One electron on the bare nuclei of C₄H₃ClO (SMILES Clc1ccco1)

The 9 nuclei of C₄H₃ClO are fixed by this idealized Z-matrix, in bohr and degrees:
Cl1
C2 Cl1 3.25
C3 C2 2.6 Cl1 127
C4 C3 2.7 C2 107 Cl1 180
C5 C4 2.6 C3 106 C2 0
O6 C5 2.55 C4 110 C3 0
H7 C3 2.05 C2 126 Cl1 0
H8 C4 2.05 C3 128 C2 180
H9 C5 2.05 C4 134 C3 180
One nonrelativistic electron in ℝ³ has H = −½Δ − Σ Zᵢ/rᵢ in atomic units. We enclose the deepest levels of this ion, C₄H₃ClO⁵¹⁺.

Bounds are rounded outwards (lower ones down, upper ones up). Percentages come from the printed numbers.

Near a nucleus Z, the other 8 attract by Φ + U₁ + U₂ + …, where the multipole Uₗ has the angular mean square (Mₗrˡ)²/(2l+1), so M₁ is the field. Its 1s level should be near e = −Z²/2 − Φ. Distances are shown rounded, but all sums use them unrounded.
Cl1: Φ = 6/3.25 + 6/5.24 + 6/7.44 + 6/7.31 + 8/5.18 + 1/5.84 + 1/9.36 + 1/9.04 ≈ 6.549, so e ≈ −151.049. The fields, 0.57 from C2, 0.30 from O6, 0.22 from C3, 0.11 from C5 and 4 more, combine to M₁ = 1.30; M₂ = 0.282 and M₃ = 0.068.

Cutting space into disjoint balls and their exterior, with Neumann conditions, lowers every level. For a nucleus alone in a ball of radius d, the slopes of hydrogen's regular s and p solutions at Zd give floors, in units of Z²: Cl (d = 0.9) has its first two levels above −0.501×289 and −0.126×289; O (d = 0.6) has no level under −0.509×64; C (d = 0.7) has no level under −0.522×36; H (d = 0.6) has no level under −2.557. In O6's ball the others attract by at most Σ Z/(distance − 0.6) ≈ 17/4.58 + 6/1.999 + 2×6/3.62 + 6/1.95 + 1/5.60 + 1/5.59 + 1/3.31, which rounds up to 13.8. The exterior's potential is harmonic, so it is lowest on some ball's surface. For each ball, here are that attraction, the floors under its first two levels, and the floor under the potential on its surface.
ball | others | first | second | surface
Cl1 | 8.1 | −152.9 | −44.6 | −27.0
C2 | 18.2 | −37.0 | – | −26.8
C3 | 15.1 | −33.9 | – | −23.7
C4 | 14.0 | −32.8 | – | −22.6
C5 | 14.7 | −33.5 | – | −23.3
O6 | 13.8 | −46.4 | – | −27.2
H7 (the worst H) | 13.6 | −16.2 | – | −15.3
So at most one level lies under ρ = −46.4, set by O6's first level, and the ground energy is at least −152.9, against −1352 for the united atom. The balls tried give no ρ a full hartree above the 1s levels of C and O, so those aren't enclosed.

With that count, Temple's lower bound lies about σ²/(−46.4 − e) under the energy of a trial function with variance σ². A plain 1s has σ² ≈ M₁²/Z² + 9M₂²/2Z⁴ + 45M₃²/Z⁶. The factor 1 + Σ Uₗ(1/(lZ²) + r/((l+1)Z)), over l ≤ L, cancels those multipoles and gains about 9M₁²/4Z⁴ + 15M₂²/2Z⁶ + 525M₃²/8Z⁸.
Cl1: σ² ≈ 1.30²/289 + 0.282²/18560 + 0.068²/536390 ≈ 0.0059, and with every remainder bounded it is at most 0.0059, costing 0.0059/105 = 5.6×10⁻⁵. Polarizing gains 4.6×10⁻⁵ + 2.5×10⁻⁸ + 4.4×10⁻¹¹, and leaves σ² ≤ 4.7×10⁻⁶, 2.5×10⁻⁸, 1.5×10⁻⁸ for L = 1, 2, 3.

Temple's and Ritz's bounds take 90 ms of interval arithmetic. The table has the level's enclosure without polarization, its widths before rounding as L grows, and the best enclosure.
level | near | L=0 | widths at L=1, 2, 3 | best | width/Φ
1 | Cl1 | [−151.049295, −151.049238] | 4×10⁻⁸, 2×10⁻¹⁰, 1×10⁻¹⁰ | [−151.049283850, −151.049283849] | 2×10⁻⁸%

To more digits Cl1's e is in [−151.0492383, −151.0492382], so level 1 lies between 4.55×10⁻⁵ and 4.57×10⁻⁵ below it. The balls' −152.9 was 1.2% too low.